Error bounds on the mean square charge of Ga in quartet BeGa

BeGa has a bond of 2.10 Å, with z pointing from Be to Ga. Ĥ is the Coulomb Hamiltonian of 5 electrons (30 more are frozen) in 8 orbitals: 8σ² 9σ¹ 4π² of Hartree–Fock (ROHF) in cc-pVTZ, and the 4 virtual combinations closest to the ANO-RCC-MB space. Its rounded integrals define a finite-basis problem, not the continuum one. Energies are in mEh, with totals counted from E(ROHF) = −1937.805 Eh. The spin-averaged Fock levels are 8σ −482 (71% on Ga), 9σ −164 (52% on Be), 4π −88 (53% on Be), 10σ 46 (67% on Be), 5π 152 (53% on Ga) and 11σ 409 (51% on Be). Percentages are uncertified weights of orbitals on atoms and, below, of vectors in excitations i → a of the ROHF determinant (only the largest are listed).

ψ is the lowest of 144 ⁴A₂ states (in C₂v), and A is the mean square charge of Ga, (n − 3)², where n counts the electrons in its valence atomic orbitals. Operators are projected on these states. Atomic orbitals are the valence ANO-RCC-MB functions, projected on the active orbitals and Löwdin-orthogonalized. Enclose ⟨A⟩ in ψ from the means E, a and standard deviations σ, Δ of Ĥ, A in trial states φ: configuration interaction truncated by excitation rank. A sharp floor under the second level may be used. Bounds are rounded outwards. Widths are taken from the printed bounds; other table entries, intermediate steps and diagnostics use unrounded values.

As an exception, ratios quoted in the text come from the printed numbers. Bounds on sin θ are rounded up, and the worst-case cos θ down.

On the ⁴A₂ states, verified factorizations give A₋ = 0 ≤ A ≤ A₊ = 9. The determinant's Δ² = 1.42² is 28% 8σ 4π → 5π 11σ, 15% 9σ 4π → 10σ 5π and 12% 4π² → 5π², and its σ² = 163² is 16% 8σ 4π → 9σ 5π, 13% 9σ 4π → 10σ 5π and 8.1% 8σ 4π → 5π 11σ. The second ⁴A₂ level (69% 9σ → 10σ), rounded down, is β = 53. A verified Cholesky factorization of Ĥ − β plus a rank-one term proves that only ψ lies below it (this step needs the whole matrix, and is not timed below).

Write ψ = φ cos θ + χ sin θ, with χ ⊥ φ. Any admixture of levels above β adds to the spread of φ's energy, so (Temple, Eckart) tan θ ≤ σ/(β − E), which for CISD is 47.04/(53 + 43.5): at worst, sin θ = 0.439 and cos θ = 0.8984. If B ⪰ 0 has mean b in φ, Cauchy–Schwarz gives ⟨B⟩ ≥ ⟨ψ|B|φ⟩²/b ≥ (b cos θ − Δ sin θ)²/b for a positive bracket (Weinhold). Here a = 0.734 and Δ = 0.9792. For B = A the bracket is 0.734×0.8984 − 0.9792×0.439 = 0.230, so ⟨A⟩ ≥ 0.230²/0.734 ≈ 0.07. For B = 9 − A the bracket is 8.266×0.8984 − 0.9792×0.439 = 6.996, so ⟨A⟩ ≤ 9 − 6.996²/8.266 ≈ 3.1.

The same steps for each trial state, with the milliseconds taken to find it, give:
φ | dimension | ms | E | σ | a | Δ | sin θ ≤ | lower | upper
ROHF | 1 | <0.1 | 0.0 | 163 | 1.077 | 1.42 | 0.952 | A₋ | 8.85
CIS | 14 | 0.1 | −7.0 | 147 | 1.022 | 1.35 | 0.927 | A₋ | 8.62
CISD | 59 | 0.2 | −43.5 | 47.0 | 0.734 | 0.979 | 0.439 | 0.07 | 3.07
CISDT | 116 | 0.4 | −45.7 | 21.0 | 0.693 | 0.951 | 0.209 | 0.33 | 1.44
CISDTQ | 142 | 0.6 | −46.1 | 3.52 | 0.683 | 0.951 | 0.0355 | 0.61 | 0.77

The ROHF value, 1.077, is first excluded by CISDTQ, and that proves that correlation in this space lowers ⟨A⟩ by 0.30 to 0.47. The width at CISDTQ is 41% of 0.394, the distance from ROHF's 1.077 to the uncertified true 0.683.

Diagonalization (uncertified) gives E₀ = −46.15 and ⟨A⟩ = 0.6828, and locates the slack. For some of the trial states, the table compares the bound on sin θ that an exact E₀ would allow with the true value, and then shows what the error χ is made of and how much it changes ⟨A⟩:
φ | E − E₀ | Eckart's √((E − E₀)/(β − E₀)) | true sin θ | χ | unsigned cosine of χ and (A − a)φ | linear term, sin 2θ ⟨χ, Aφ⟩ | ⟨A⟩ − a
CISD | 2.6 | 0.17 | 0.068 | 67% triples | 0.40 | −0.053 | −0.051
CISDT | 0.42 | 0.066 | 0.022 | 90% quadruples | 0.26 | −0.011 | −0.011
CISDTQ | 0.0075 | 0.0087 | 0.0022 | 97% 5-fold excitations | 0.090 | −0.00037 | −0.00037

At CISDT, the bound on sin θ is 9.5 times the truth: it allows for an error only 99.1 above E₀, while the root-mean-square excitation is 971. For CISDT, (A − a)φ is 70% doubles and χ mainly quadruples, and taking the two as parallel overstates the linear term 3.8-fold.

With CISDTQ's sin θ ≤ 0.0355, other observables are bounded too:
observable | range | ROHF | a | Δ | lower | upper
dipole moment μ_z, Σqz over all charges q, about the centre of nuclear charge (in D) | [−28.3, 36.4] | 0.04 | 0.3 | 8.08 | −0.4 | 0.9
electric field gradient at Be, Σq(3z² − r²)/r⁵ over all other charges q, about that nucleus (in a.u.) | [−0.75, 0.52] | 0.098 | 0.085 | 0.153 | 0.073 | 0.097

Varying Be–Ga, with new orbitals, CISDTQ gives:
Be–Ga | β − E | σ | sin θ ≤ | range | a | Δ | lower | upper
1.80 Å | 100 | 2.75 | 0.0275 | [0, 9] | 0.80 | 1.09 | 0.73 | 0.87
2.10 Å | 99 | 3.52 | 0.0355 | [0, 9] | 0.68 | 0.951 | 0.61 | 0.77
2.50 Å | 75 | 3.10 | 0.0411 | [0, 9] | 0.53 | 0.772 | 0.47 | 0.62
2.80 Å | 55 | 2.14 | 0.0388 | [0, 9] | 0.43 | 0.654 | 0.37 | 0.49
3.40 Å | 23 | 0.902 | 0.0388 | [0, 9] | 0.232 | 0.463 | 0.197 | 0.281